Consistent marginals for a spin-½ Heisenberg strip with three sites, two squares and one octagon per cell

Each cell n ∈ ℤ has spins aₙ, bₙ and cₙ of length ½ (ħ = 1), and

H = Σₙ [0.5 (aₙ·cₙ + cₙ·aₙ₊₂ + aₙ·aₙ₊₁) + bₙ·cₙ₊₁ + cₙ·bₙ₊₁].

Bound the ground-state energy per cell, e, by requiring a cluster's density matrix to look translation invariant.

Gaps and percentages come from the printed, rounded numbers, unless stated otherwise.

On the consecutive sites b₁, c₁, a₂, b₂, c₂, a₃, b₃ (written b₁…b₃), sharing each term equally among its copies gives

K = (1/2) (a₂·c₂ + c₁·a₃ + a₂·a₃ + c₁·b₂ + c₂·b₃) + b₁·c₂,

whose translates add up to H. The sectors of K begin at −1.6562 for total spin ½ (14 multiplets), −1.365 for 3/2 (14), −0.530 for 5/2 (6) and 0.875 for 7/2 (1). So e ≥ −1.657 (bounds are verified and rounded outwards). Averaged over translations, the true state has the same reduced density matrix (marginal) on b₁…b₂ and b₂…b₃, and minimizing ⟨K⟩ under that condition raises the bound to −1.506. To see what matters, each row below requires one more operator to have the same mean on all its copies in the cluster. Each was picked for its gain and simplicity, from up to 13 tried at that step.

operator | copies' means in the previous optimal density matrix | e ≥ | part of the full gain so far | lost if only this row is dropped (from unrounded values)
cₙ·bₙ₊₁ | −0.68, −0.25 | −1.557 | 66% | 83%
cₙ·aₙ₊₁ | 0.24, 0.11 | −1.513 | 95% | 16%
(bₙ·cₙ)(aₙ₊₁·bₙ₊₁) | −0.013, −0.033 | −1.512 | 96% | 2%
(bₙ·bₙ₊₁)(cₙ·aₙ₊₁) | −0.075, −0.052 | −1.510 | 97% | 3%
bₙ·bₙ₊₁ | −0.242, −0.287 | −1.509 | 98% | 1%
aₙ·bₙ | −0.30, −0.20 | −1.508 | 99% | 0.9%

The multipliers of these conditions add terms that cancel between translates. Rounded, they give the certificate

K′ = 0.5 a₂·c₂ + 0.5 c₁·a₃ + 0.5 a₂·a₃ + b₁·c₂ + 0.05 c₁·b₂ + 0.95 c₂·b₃ + 0.45 c₁·a₂ − 0.45 c₂·a₃ + 0.2 (b₁·c₁)(a₂·b₂) − 0.2 (b₂·c₂)(a₃·b₃) − 0.3 (b₁·b₂)(c₁·a₂) + 0.3 (b₂·b₃)(c₂·a₃) + 0.1 b₁·b₂ − 0.1 b₂·b₃.

The multiplier of aₙ·bₙ rounds to zero. The sectors of K′ begin at −1.518 for total spin ½, −1.485 for 3/2, −0.701 for 5/2 and 0.875 for 7/2. So e ≥ −1.518. The last row's −1.508 uses the multipliers before rounding, and the full −1.506 uses all the conditions, in separate certificates.

Matrix-product states of bond dimension χ give e ≤ −1.026 (χ = 2), −1.191 (χ = 4), −1.260 (χ = 8), −1.272 (χ = 16) and −1.277 (χ = 32). The best product state found has −0.875, so the correlation energy is about 0.402. The table's three lower bounds impose no condition, equal means for the terms of H, and equal marginals. The gap from the third to −1.277 is given relative to the correlation energy.

best cluster tried of each length | states | no condition | terms of H | marginals | gap | time
b₁…b₃ | 128 | −1.657 | −1.557 | −1.506 | 57% | 0.04 s
b₁…c₃ | 256 | −1.545 | −1.531 | −1.485 | 52% | 0.05 s
b₁…a₄ | 512 | −1.435 | −1.391 | −1.370 | 23% | 0.09 s
b₁…b₄ | 1024 | −1.416 | −1.388 | −1.368 | 23% | 0.2 s
a₁…b₄ | 2048 | −1.434 | −1.383 | −1.368 | 23% | 1 s
a₁…c₄ | 4096 | −1.481 | −1.374 | −1.368 | 23% | 8 s

Hence −1.368 ≤ e ≤ −1.277. The lower bound comes from the marginals on b₁…b₄, by a separate certificate that is not printed. On a₁…c₄, operators outside H close 6% of the gap left at −1.374.

uncertified mean (a selection) | optimum on 7 spins | on 12 | trial state
aₙ·cₙ | −0.253 | −0.226 | −0.263
cₙ·aₙ₊₂ | −0.345 | −0.226 | −0.262
aₙ·aₙ₊₁ | −0.528 | −0.432 | −0.374
bₙ·cₙ₊₁ | −0.470 | −0.462 | −0.414
cₙ·bₙ₊₁ | −0.472 | −0.462 | −0.414
cₙ·aₙ₊₁ | 0.171 | 0.174 | 0.183
(bₙ·cₙ)(aₙ₊₁·bₙ₊₁) | −0.035 | −0.033 | −0.036
(bₙ·bₙ₊₁)(cₙ·aₙ₊₁) | −0.053 | −0.038 | −0.040

The optimum has entropy 1.67 bits on b₁…b₃ but 2.64 on b₁…b₂, a drop that no translation-invariant state can have. On a₁…c₄ the drop is 2.7 bits.

With coefficient g on O = bₙ·cₙ₊₁ + cₙ·bₙ₊₁, equal marginals within b₁…b₄ and freshly optimized trial states with χ ≤ 16 give:

g | e ≥ | e ≤ | product state | gap | ⟨O⟩ at the optimum | in the trial state
0.25 | −0.721 | −0.685 | −0.500 | 19% | −0.749 | −0.702
0.5 | −0.922 | −0.871 | −0.625 | 21% | −0.845 | −0.774
1 | −1.368 | −1.272 | −0.875 | 24% | −0.925 | −0.823
1.5 | −1.839 | −1.689 | −1.125 | 27% | −0.956 | −0.842
2 | −2.321 | −2.113 | −1.375 | 28% | −0.971 | −0.854